Order of two Bloch levels at Γ in a rectangular lattice with plane group p2mm

A particle in the infinite continuum has H = −∇² + V, with

V = 0.4 C₁ + 0.3 C₂ + 0.3 C₃
C₁ = cos x
C₂ = cos y
C₃ = cos x cos y

The coordinates are the phases bᵢ·r of the cell's reciprocal basis, so ∇² = ∂x² + 1.5∂y², with energies in units of ħ²b₁²/2m. Reciprocal vectors G = (h, j) have integer entries, and |G|² = h² + 1.5j².

At Bloch vector k = (0, 0), sector A is even under (x, y) → (−x, y) and (−x, −y). Sector B is even under (x, −y), and odd under (−x, y). Bound their lowest levels, E_A and E_B, and Δ = E_B − E_A.

Bounds are rounded outwards (lower ones down, upper ones up). Percentages and bounds on Δ come from the printed numbers.

Term by term V ≥ −(0.4×1 + 0.3×1 + 0.3×1) = −1, and subdividing the cell proves V ≥ v = −0.401.

Sector A has symmetrized waves of kinetic energy 0, 1, 1.5, …, of which six are needed.

function | kinetic energy t | mean square
f₁ = 1 | 0 | 1
f₂ = cos x | 1 | 1/2
f₃ = cos y | 1.5 | 1/2
f₄ = cos x cos y | 2.5 | 1/4
f₅ = cos 2x | 4 | 1/2
f₆ = cos 2x cos y | 5.5 | 1/4

C₁f₁ = f₂
C₂f₁ = f₃
C₃f₁ = f₄
Vf₁ = 0.4 f₂ + 0.3 f₃ + 0.3 f₄
C₁f₂ = (1/2) f₁ + (1/2) f₅
C₂f₂ = f₄
C₃f₂ = (1/2) f₃ + (1/2) f₆
Vf₂ = 0.2 f₁ + 0.15 f₃ + 0.3 f₄ + 0.2 f₅ + 0.15 f₆

So f₁ has energy θ = 0, and squared couplings (after normalization) w₂ = 0.4²/2 = 0.08, w₃ = 0.3²/2 = 0.045 and w₄ = 0.3²/4 = 0.0225. Orthogonal to f₁ and f₂, H ≥ t + v ≥ 1.5 − 0.401 = 1.099. So E = −0.104 is a lower bound if the Schur complement of H − E on f₁ and f₂ is nonnegative. Each other function lowers that by at most the product of its couplings over t + v − E, which leaves [[a, b], [b, c]], with
a = 0.104 − 0.045/1.203 − 0.0225/2.203 ≥ 0.0563
c = 0.552 − 0.01125/1.203 − 0.0225/2.203 − 0.02/3.703 − 0.005625/5.203 ≥ 0.5259
|b| = |0.2 − 0.0225/1.203 − 0.0225/2.203| ≤ 0.1711
As a > 0 and ac ≥ b², E_A ≥ −0.104. From above, f₁ + u f₂ has energy (0.4 u + 0.5 u²)/(1 + 0.5 u²), and u = −0.37 gives E_A ≤ −0.074.

Sector B starts at t = 1, 2.5, 4, …, of which six are needed.

function | t | mean square
g₁ = sin x | 1 | 1/2
g₂ = sin x cos y | 2.5 | 1/4
g₃ = sin 2x | 4 | 1/2
g₄ = sin 2x cos y | 5.5 | 1/4
g₅ = sin x cos 2y | 7 | 1/4
g₆ = sin 2x cos 2y | 10 | 1/4

C₁g₁ = (1/2) g₃
C₂g₁ = g₂
C₃g₁ = (1/2) g₄
Vg₁ = 0.3 g₂ + 0.2 g₃ + 0.15 g₄
C₁g₂ = (1/2) g₄
C₂g₂ = (1/2) g₁ + (1/2) g₅
C₃g₂ = (1/4) g₃ + (1/4) g₆
Vg₂ = 0.15 g₁ + 0.075 g₃ + 0.2 g₄ + 0.15 g₅ + 0.075 g₆

Here θ = 1, and w₂ = 0.3²/2 = 0.045, w₃ = 0.2² = 0.04 and w₄ = 0.15²/2 = 0.01125. Keeping g₁ and g₂, with E = 0.9561 below 4 − 0.401:
a = 0.0439 − 0.04/2.6429 − 0.01125/4.1429 ≥ 0.02604
c = 0.77195 − 0.005625/2.6429 − 0.02/4.1429 − 0.01125/5.6429 − 0.0028125/8.6429 ≥ 0.76267
|b| = |0.15 − 0.015/2.6429 − 0.015/4.1429| ≤ 0.14071
As a > 0 and ac ≥ b², E_B ≥ 0.9561. From above, g₁ + u g₂ has energy (1 + 0.3 u + 1.25 u²)/(1 + 0.5 u²), and u = −0.2 gives E_B ≤ 0.9706.

So far 1.0301 ≤ Δ ≤ 1.0746, which already puts A lower. Now let P project on a sector's n functions of least kinetic energy, listed above or not. Ritz's upper bound ignores the rest. Schur's lower bound keeps the couplings to them, but lowers V to −0.401 among them. Aronszajn's lowers W = V + 0.401 ≥ 0 to WP(PWP)⁻¹PW, and also bounds the second level, which Temple's inequality needs.

sector | n | Ritz (upper) | Schur | Aronszajn | Temple | (upper − best lower)/splitting | time
A | 1 | 0.00 | −0.16 | −0.12 | −0.19 | 11% | 3 ms
A | 3 | −0.0923 | −0.0951 | −0.0950 | −0.0994 | 0.26% | 3 ms
A | 7 | −0.094799 | −0.094830 | −0.094829 | −0.094988 | 0.0028% | 3 ms
A | 17 | −0.09482777 | −0.09482778 | −0.09482778 | −0.09482778 | 9.5×10⁻⁷% | 3 ms
B | 1 | 1.000 | 0.943 | 0.950 | 0.921 | 4.7% | 3 ms
B | 3 | 0.9595 | 0.9583 | 0.9583 | 0.9562 | 0.11% | 3 ms
B | 7 | 0.9583916 | 0.9583828 | 0.9583830 | 0.9583401 | 0.00082% | 3 ms

Hence 1.05321077 ≤ Δ ≤ 1.05321938, and A is lower. Among all the levels at this k (uncertified), E_A is band 1 and E_B is band 2.

First-order perturbation theory gives Δ = 1. Second order gives 0 − 0.08/1 − 0.045/1.5 − 0.0225/2.5 ≈ −0.1190 for A, which is provably too low, by about 2.3% of |Δ|. For B it gives 1 − 0.045/1.5 − 0.04/3 − 0.01125/4.5 ≈ 0.9542, which is provably too low, by about 0.40% of |Δ|.

Against E_A ≈ −0.09482777, at n = 7 the Ritz value, −0.09479999, is 0.00002778 too high and the Schur bound, −0.09482950, is 0.00000173 too low. The omitted part of the state has mean kinetic energy 7.1 and mean potential 0.01 (uncertified), where the bound assumes −0.401. Giving every omitted function the least of their kinetic energies, 7, makes the Schur bound −0.09483015, which multiplies its error by 1.4. Using the floor −1 instead makes the Schur bound −0.09483236, which multiplies its error by 2.7.